How small can Th⁴⁶⁺ be?

Th⁴⁶⁺ (ruthenium-like thorium) has 44 electrons and a fixed nucleus, with H = Σᵢ(−½∇ᵢ² − 90/rᵢ) + W (continuum, nonrelativistic, atomic units), where W sums 1/rᵢⱼ over 946 pairs. What do bounds on energies prove about ⟨Σrᵢ⟩, ⟨Σrᵢ²⟩ and ⟨Σ1/rᵢ²⟩ in an exact ground state, of energy E?

Bounds are rounded outwards (lower ones down, upper ones up), as are the two percentages that pin ⟨Σ1/rᵢ²⟩. The gap and percentages come from the printed numbers.

The Hartree–Fock determinant [Kr] 4d⁸ ³F gives E ≤ −22963. So for an observable A and any number t, a lower bound L on H + tA gives, in the ground state, t⟨A⟩ ≥ L − E ≥ L + 22963. Smearing the 44 electrons to Gaussians of width s lowers their repulsion, and their difference from a screening charge (charges q shaped like exp(−r²/a²)) has a positive Coulomb energy. Dropping that square gives Onsager's inequality W ≥ Σᵢu(rᵢ) − D, with u(r) = maxₛ[Σq erf(r/√(a² + s²))/r − 1/(√(2π)s)] and D = ΣΣqq′/√(π(a² + a′²)). That leaves independent electrons, whose lowest levels we add up. At t = 0, (q, a) = (1.6, 0.016), (5.5, 0.044), (15.8, 0.11), (20.9, 0.28) gives D ≤ 4993.00 (the unrounded sum of self-energies near 63.8, 274, 905, 622 and cross terms near 212, 257, 135, 828, 458, 1239). At a few radii, with one term for each Gaussian and the smeared electron's self-energy last, adding the terms as rounded:

r | best s | u(r) | screened charge 90 − ru
0.01 | 0.012 | 83 + 134 + 161 + 84 − 33 = 429 | 85.7
0.02 | 0.014 | 65 + 126 + 159 + 84 − 28 = 406 | 81.9
0.05 | 0.023 | 31.6 + 93.0 + 148.8 + 83.1 − 17.3 = 339.2 | 73.0
0.1 | 0.037 | 16.0 + 54.2 + 122.8 + 80.1 − 10.8 = 262.3 | 63.8
0.2 | 0.066 | 8.0 + 27.5 + 76.8 + 70.5 − 6.0 = 176.8 | 54.6
0.5 | 0.18 | 3.20 + 11.00 + 31.57 + 40.39 − 2.22 = 83.94 | 48.0
1 | 0.42 | 1.60 + 5.50 + 15.78 + 20.79 − 0.95 = 42.72 | 47.3

Lower bounds on the filled levels of −½∇² − 90/r + u are 1s² −3637.05, 2s² −700.17, 2p⁶ −681.36, 3s² −235.17, 3p⁶ −226.00, 3d¹⁰ −208.63, 4s² −108.05, 4p⁶ −103.78, 4d⁸ −95.97, so E ≥ −18281.78 − 4993.00 ≥ −23275. That gap, 312 or 1.4% of the upper bound's size, gets divided by t, so t can't be small, while a large t distorts the atom.

The virial theorem puts the kinetic energy at T ≤ 23275. Hardy's inequality gives ⟨Σ1/rᵢ²⟩ ≤ 8T ≤ 186200. Filling oscillator shells, 2 × 1.5 + 6 × 2.5 + 12 × 3.5 + 20 × 4.5 + 4 × 5.5 = 172, gives ⟨Σrᵢ²⟩ ≥ 172²/2T ≥ 0.63. Filling hydrogenic ones gives ⟨Σ1/rᵢ⟩ ≤ 2√((2/2 + 8/8 + 18/18 + 16/32)T) ≤ 571, so ⟨Σrᵢ⟩ ≥ 44²/571 ≥ 3.39. Adding tA to the one-electron potential, and refitting the screening, gives, around the best t:

A | t | L | ⟨A⟩
Σ1/rᵢ² | −0.015 | −23964 | ≤ 66734
Σ1/rᵢ² | −0.03 | −24759 | ≤ 59867
Σ1/rᵢ² | −0.07 | −27760 | ≤ 68529
Σ1/rᵢ² | 0.02 | −22482 | ≥ 24050
Σ1/rᵢ² | 0.05 | −21488 | ≥ 29500
Σ1/rᵢ² | 0.1 | −20175 | ≥ 27880
Σrᵢ | 200 | −21669 | ≥ 6.47
Σrᵢ | 500 | −19528 | ≥ 6.87
Σrᵢ | 1000 | −16453 | ≥ 6.51
Σrᵢ² | 300 | −22627 | ≥ 1.12
Σrᵢ² | 700 | −21923 | ≥ 1.48
Σrᵢ² | 1500 | −20895 | ≥ 1.37

With the term 700r², (q, a) = (1.6, 0.016), (5.6, 0.043), (17.7, 0.12), (19, 0.22) gives D ≤ 5618.05 and, per electron, the lower bounds 1s² −3614.20, 2s² −676.04, 2p⁶ −657.87, 3s² −198.00, 3p⁶ −190.34, 3d¹⁰ −176.67, 4s² −31.55, 4p⁶ −29.63, 4f⁸ −28.94, so H + tA ≥ −16304.84 − 5618.05 ≥ −21923. Hence ⟨Σrᵢ²⟩ ≥ (−21923 + 22963)/700 ≥ 1.48. Compared with t = 0, this filling has 8 more in 4f, with 8 fewer in 4d.

With the term 500r, (q, a) = (1.5, 0.015), (5.2, 0.042), (13.5, 0.11), (23.7, 0.18) gives D ≤ 5984.33 and, per electron, the lower bounds 1s² −3593.11, 2s² −633.05, 2p⁶ −619.16, 3s² −130.01, 3p⁶ −124.54, 3d¹⁰ −115.39, 4f¹⁴ 49.03, 4s² 49.67, so H + tA ≥ −13542.68 − 5984.33 ≥ −19528. Hence ⟨Σrᵢ⟩ ≥ (−19528 + 22963)/500 ≥ 6.87.

The term −0.03/r² lowers the effective l of s states to √(¼ − 0.06) − ½ = −0.064. Then (q, a) = (1.6, 0.014), (5.7, 0.043), (15.9, 0.11), (20.7, 0.28) gives D ≤ 5091.90 and, per electron, the lower bounds 1s² −4194.84, 2s² −757.87, 2p⁶ −695.62, 3s² −248.31, 3p⁶ −228.91, 3d¹⁰ −209.58, 4s² −112.21, 4p⁶ −104.62, 4d⁸ −96.18, so H + tA ≥ −19666.60 − 5091.90 ≥ −24759. Hence ⟨Σ1/rᵢ²⟩ ≤ (−24759 + 22963)/(−0.03) ≤ 59867.

For comparison, per electron in the determinant's (not canonical) orbitals:

subshell | ⟨1/r²⟩ | ⟨r⟩ | ⟨r²⟩
1s | 16033 | 0.0168 | 0.000377
2s | 1816 | 0.0703 | 0.00579
2p | 607 | 0.0593 | 0.00426
3s | 435 | 0.173 | 0.0342
3p | 145 | 0.164 | 0.0312
3d | 84.5 | 0.143 | 0.0236
4s | 141 | 0.345 | 0.133
4p | 46.9 | 0.341 | 0.131
4d | 26.9 | 0.329 | 0.124
sum over all 44 | 42704 | 8.66 | 2.57

So ⟨Σ1/rᵢ²⟩, of which 1s supplies 75%, is pinned between 69% and 141% of the determinant's value. The bound on ⟨Σrᵢ⟩ reaches 79% (from T alone, 39%), and that on ⟨Σrᵢ²⟩, of which 4d supplies 39%, reaches 58% (from T alone, 25%). Neither gets an upper bound, since for t < 0 the energy is unbounded below.